A particle in a nonomino with one partition

· · A B C
· D E F ·
G H I · ·

A to I are unit squares. A wall of zero thickness stands between E and I. Bound the lowest eigenvalue λ of the continuum −∇² in the lettered region, with ψ = 0 on its walls. Which shared edges matter most to the lower bound?

Bounds are rounded outwards (lower ones down, upper ones up). Gaps, losses and percentages come from the printed bounds.

Enlarging the region lowers λ, so the enclosing 5×3 box gives λ ≥ π²(1/25 + 1/9) ≥ 1.491. Rounding it into a disc of the same area 9 also lowers it (Faber–Krahn), so λ ≥ 2.4048²π/9 ≥ 2.018. Along a wall-to-wall chord of length ℓ, the kinetic energy is at least π²/ℓ² per unit probability. Summed over the axis-parallel chords through a point, 1/ℓ² is 1/9 + 1/4 = 13/36 in A, B, D, E, F and H; 1/9 + 1 = 10/9 in C, G and I. So λ ≥ 13π²/36 ≥ 3.564.

The inscribed 2×2 rectangle ABEF gives λ ≤ π²/2 ≤ 4.935. A better trial state mixes the normalized ground states of three rectangles, each extended by zero: u₁ on ABEF (2×2, level 4.935), u₂ on ABC (3×1, level 10.97) and u₃ on DEF (3×1, level 10.97). Where they overlap, (∫uᵢuⱼ, ∫∇uᵢ·∇uⱼ) is (0.486, 1.74) for u₁u₂ and u₁u₃. These are rounded to the safe side, and ψ = 10u₁ + u₂ + u₃ has ∫ψ² ≥ 121.44 and ∫|∇ψ|² ≤ 585.04, so λ ≤ 4.818.

Hersch's method gives each shared edge its own number p, and adds p∫ψ² over that edge to the energy on one side and −p∫ψ² on the other, which changes nothing in total. Each square then separates into intervals with these Robin coefficients at their ends (∞ at walls), and λ is at least the lowest square's level. The table gives each interval's two coefficients and its ground state, with rounded constants and coordinates measured within the square, and adds up the exact levels, each rounded down.

square | x ends: ground state | y ends: ground state | level ≥
A | (∞, 0.1): sin(1.63x) | (−0.5, ∞): sin(1.17(1−y)) | 2.66 + 1.35 = 4.01
B | (−0.1, 2.4): sin(1.06(1−x) + 0.42) | (0.3, ∞): sin(1.74(1−y)) | 1.12 + 3.03 = 4.15
C | (−2.4, ∞): sinh(2.36(1−x)) | (∞, ∞): sin(πy) | −5.56 + 9.86 = 4.30
D | (∞, −0.8): sin(0.759x) | (0.7, ∞): sin(1.92(1−y)) | 0.57 + 3.68 = 4.25
E | (0.8, 0.1): cos(0.863x − 0.75) | (∞, 0.5): sin(1.84y) | 0.74 + 3.37 = 4.11
F | (−0.1, ∞): sin(1.50(1−x)) | (∞, −0.3): sin(1.35y) | 2.26 + 1.82 = 4.08
G | (∞, −2.4): sinh(2.36x) | (∞, ∞): sin(πy) | −5.56 + 9.86 = 4.30
H | (2.4, 2.4): cos(1.84x − 0.92) | (∞, −0.7): sin(0.921y) | 3.36 + 0.84 = 4.20
I | (−2.4, ∞): sinh(2.36(1−x)) | (∞, ∞): sin(πy) | −5.56 + 9.86 = 4.30

Hence λ ≥ 4.01, set by A. Subdividing tightens this. Each row below uses the optimal p on its grid for the lower bound, and Rayleigh–Ritz with piecewise biquadratic functions for the upper one. Graded parts grow as 1:3:5:… from both ends.

parts per side | numbers p | functions | lower | upper | gap/upper | time
1 | 9 | 19 | 4.12 | 4.58 | 10% | 6 ms
2 equal | 54 | 109 | 4.31 | 4.51 | 4.4% | 10 ms
4 equal | 252 | 505 | 4.403 | 4.493 | 2.0% | 30 ms
8 equal | 1080 | 2161 | 4.446 | 4.487 | 0.91% | 0.1 s
8 graded | 1080 | 2161 | 4.463 | 4.483 | 0.45% | 0.1 s
16 graded | 4464 | 8929 | 4.4762 | 4.4819 | 0.13% | 0.5 s

The certificate's 4.01 closes 49% of the gap between the chords' 3.564 and the upper bound 4.4819.

The undivided squares give 4.121 with optimal p. Here one edge at a time is held at p = 0, a plain Neumann cut, and the others are re-optimized.

edge | size of its best p | λ ≥ | loss
B–C | 2.44 | 3.763 | 0.358
D–E | 0.88 | 3.871 | 0.250
A–E | 0.51 | 3.896 | 0.225
G–H or H–I | 2.44 | 3.988 | 0.133
D–H | 0.75 | 4.014 | 0.107
B–F | 0.33 | 4.046 | 0.075
A–B | 0.16 | 4.106 | 0.015
E–F | 0.06 | 4.119 | 0.002